Bounds on He₅⁸⁺ (flat bow tie, R = 1.25 bohr) carried over from other molecules

Two electrons move in the continuum around fixed nuclei: the equilateral triangles He(1)–He(2)–He(3) and He(1)–He(4)–He(5), of side R, point in opposite directions from He(1), in one plane, with He(2) on the same side as He(4), where R = 1.25. In atomic units Ĥ = h₁ + h₂ + 1/r₁₂, with h = −∇²/2 − 2/r_He(1) − 2/r_He(2) − 2/r_He(3) − 2/r_He(4) − 2/r_He(5). Energies omit the nuclear repulsion, 6·4/1.25 + 2·4/2.165 + 2·4/2.5 ≈ 26.095. The point group is D2h, with He(1) at (0, 0, 0) and He(2) at (−1.08, 0.63, 0) and the others placed by symmetry. How well do certified results for other charges and sizes bound the energy E of its lowest singlet and triplet, with no new integral?

Bounds are rounded outwards (lower ones down, upper ones up), with L/κ and its weighted sum rounded down and the cost of missing charge up. Percentages come from the printed numbers.

Let another molecule have the certified lower bound L, and fit on some of these centres when enlarged κ times. Scaling gives κT − ΣZ/r + 1/r₁₂ ≥ L/κ with its charges Z, where T is the kinetic energy. Averaging over equivalent placings shares those charges out. From a library of solved molecules of comparable charge and size, a linear program picks some, with weights w that use no more repulsion than Ĥ has (Σw ≤ 1), and leave a share t = 1 − Σwκ ≥ 0 of T. If charges totalling z are missing once w is rounded down, they and tT are bounded like a hydrogenic atom, which costs z²/t for singlets and 5z²/(8t) for triplets. Then E is at least Σ wL/κ less that cost. Each row names a molecule, its charges and the centres that it is put on, and κ is the first two centres' distance here over that in the molecule (rounded up if irrational).

singlets of diatomics | L | κ | Z at He(1) | Z at He(2) | L/κ | w
Li₂⁴⁺ (3, 3) on He(1), He(2) | −11.539 | 1.25/2 = 0.625 | 3 | 0.75 | −18.463 | 0.384
C₂¹⁰⁺ (6, 6) on He(1), He(2) | −44.857 | 1.25/1.25 = 1 | 6 | 1.5 | −44.857 | 0.141
N₂¹²⁺ (7, 7) on He(2), He(4) | −57.682 | 2.165064/1.5 ≈ 1.44338 | 0 | 3.5 | −39.964 | 0.428
weighted sum |  | 0.99876664 | 1.998 | 1.9975 | −30.5193 | 0.953

With z = 0.002 + 4·0.0025 and t = 0.00123336, E ≥ −30.5193 − 0.1168 = −30.6361.

singlets of up to three centres | L | κ | Z at He(1) | Z at He(2) | L/κ | w
Be₂Li⁹⁺ (4, 3, 4) on He(2), He(1), He(5) | −23.817 | 1.25/1.25 = 1 | 3 | 2 | −23.817 | 2/3
Be₂⁶⁺ (4, 4) on He(2), He(5) | −18.805 | 2.5/2.5 = 1 | 0 | 2 | −18.805 | 1/3
weighted sum |  | 1 | 2 | 2 | −22.1464 | 1

No charge is missing, so E ≥ −22.1464.

singlets of up to five centres | L | κ | Z at He(1) | Z at He(2) | L/κ | w
He₄H⁷⁺ (1, 2, 2, 2, 2) on He(1), He(2), He(3), He(4), He(5) | −13.212 | 1.25/1.25 = 1 | 1 | 2 | −13.212 | 2/3
Be₃¹⁰⁺ (4, 4, 4) on He(2), He(1), He(5) | −27.140 | 1.25/1.25 = 1 | 4 | 2 | −27.140 | 1/3
weighted sum |  | 1 | 2 | 2 | −17.8547 | 1

No charge is missing, so E ≥ −17.8547. From above, the library's best singlet trial function for this shape, that of He₄H⁷⁺ (1, 2, 2, 2, 2) on He(1), He(2), He(3), He(4), He(5), with κ = 1, has T ≤ 3.444, 1/r₁₂ ≤ 0.709 and Σ1/r ≥ 2.322 at He(1) and 1.880 at He(2)/He(3)/He(4)/He(5), so E ≤ 3.444 + (0.709 − 2·2.322 − 8·1.880) ≤ −15.531.

triplets of diatomics | L | κ | Z at He(1) | Z at He(2) | L/κ | w
Li₂⁴⁺ (3, 3) on He(1), He(2) | −11.508 | 1.25/2 = 0.625 | 3 | 0.75 | −18.413 | 0.212
BeLi⁵⁺ (4, 3) on He(1), He(2) | −15.518 | 1.25/2 = 0.625 | 4 | 0.75 | −24.829 | 0.312
BBe⁷⁺ (5, 4) on He(1), He(2) | −25.865 | 1.25/1.5 = 5/6 | 5 | 1 | −31.038 | 0.022
N₂¹²⁺ (7, 7) on He(2), He(4) | −57.681 | 2.165064/1.5 ≈ 1.44338 | 0 | 3.5 | −39.963 | 0.452
weighted sum |  | 37434041/37500000 | 1.994 | 1.997 | −30.3964 | 0.998

With z = 0.006 + 4·0.003 and t = 65959/37500000, E ≥ −30.3964 − 0.1152 = −30.5116.

triplets of up to three centres | L | κ | Z at He(1) | Z at He(2) | L/κ | w
Be₂Li⁹⁺ (4, 3, 4) on He(2), He(1), He(5) | −23.803 | 1.25/1.25 = 1 | 3 | 2 | −23.803 | 2/3
Be₂⁶⁺ (4, 4) on He(2), He(5) | −18.805 | 2.5/2.5 = 1 | 0 | 2 | −18.805 | 1/3
weighted sum |  | 1 | 2 | 2 | −22.1370 | 1

No charge is missing, so E ≥ −22.1370.

triplets of up to five centres | L | κ | Z at He(1) | Z at He(2) | L/κ | w
He₄H⁷⁺ (1, 2, 2, 2, 2) on He(1), He(2), He(3), He(4), He(5) | −12.915 | 1.25/1.25 = 1 | 1 | 2 | −12.915 | 2/3
Be₃¹⁰⁺ (4, 4, 4) on He(2), He(1), He(5) | −26.610 | 1.25/1.25 = 1 | 4 | 2 | −26.610 | 1/3
weighted sum |  | 1 | 2 | 2 | −17.4800 | 1

No charge is missing, so E ≥ −17.4800. From above, the library's best triplet trial function for this shape, that of He₄H⁷⁺ (1, 2, 2, 2, 2) on He(1), He(2), He(3), He(4), He(5), with κ = 1, has T ≤ 4.229, 1/r₁₂ ≤ 0.526 and Σ1/r ≥ 2.037 at He(1) and 1.953 at He(2)/He(3)/He(4)/He(5), so E ≤ 4.229 + (0.526 − 2·2.037 − 8·1.953) ≤ −14.943.

Solving this system directly shows the losses. In brackets is each bound's distance from the direct upper bound, relative to the ionization energy (the ion's ground energy, from a separate trial function, less this level's upper bound: −8.545 + 15.993 = 7.448 for ¹Ag, −8.545 + 15.221 = 6.676 for ³B₃u):

spin | direct enclosure | direct, without electron repulsion | carried lower bounds | carried upper bound
singlet | [−15.993853, −15.993596] | −17.094 (15%) | −30.6361 (197%), −22.1464 (83%), −17.8547 (25%) | −15.531 (6.2%)
triplet | [−15.221470, −15.221300] | −15.886 (10%) | −30.5116 (229%), −22.1370 (104%), −17.4800 (34%) | −14.943 (4.2%)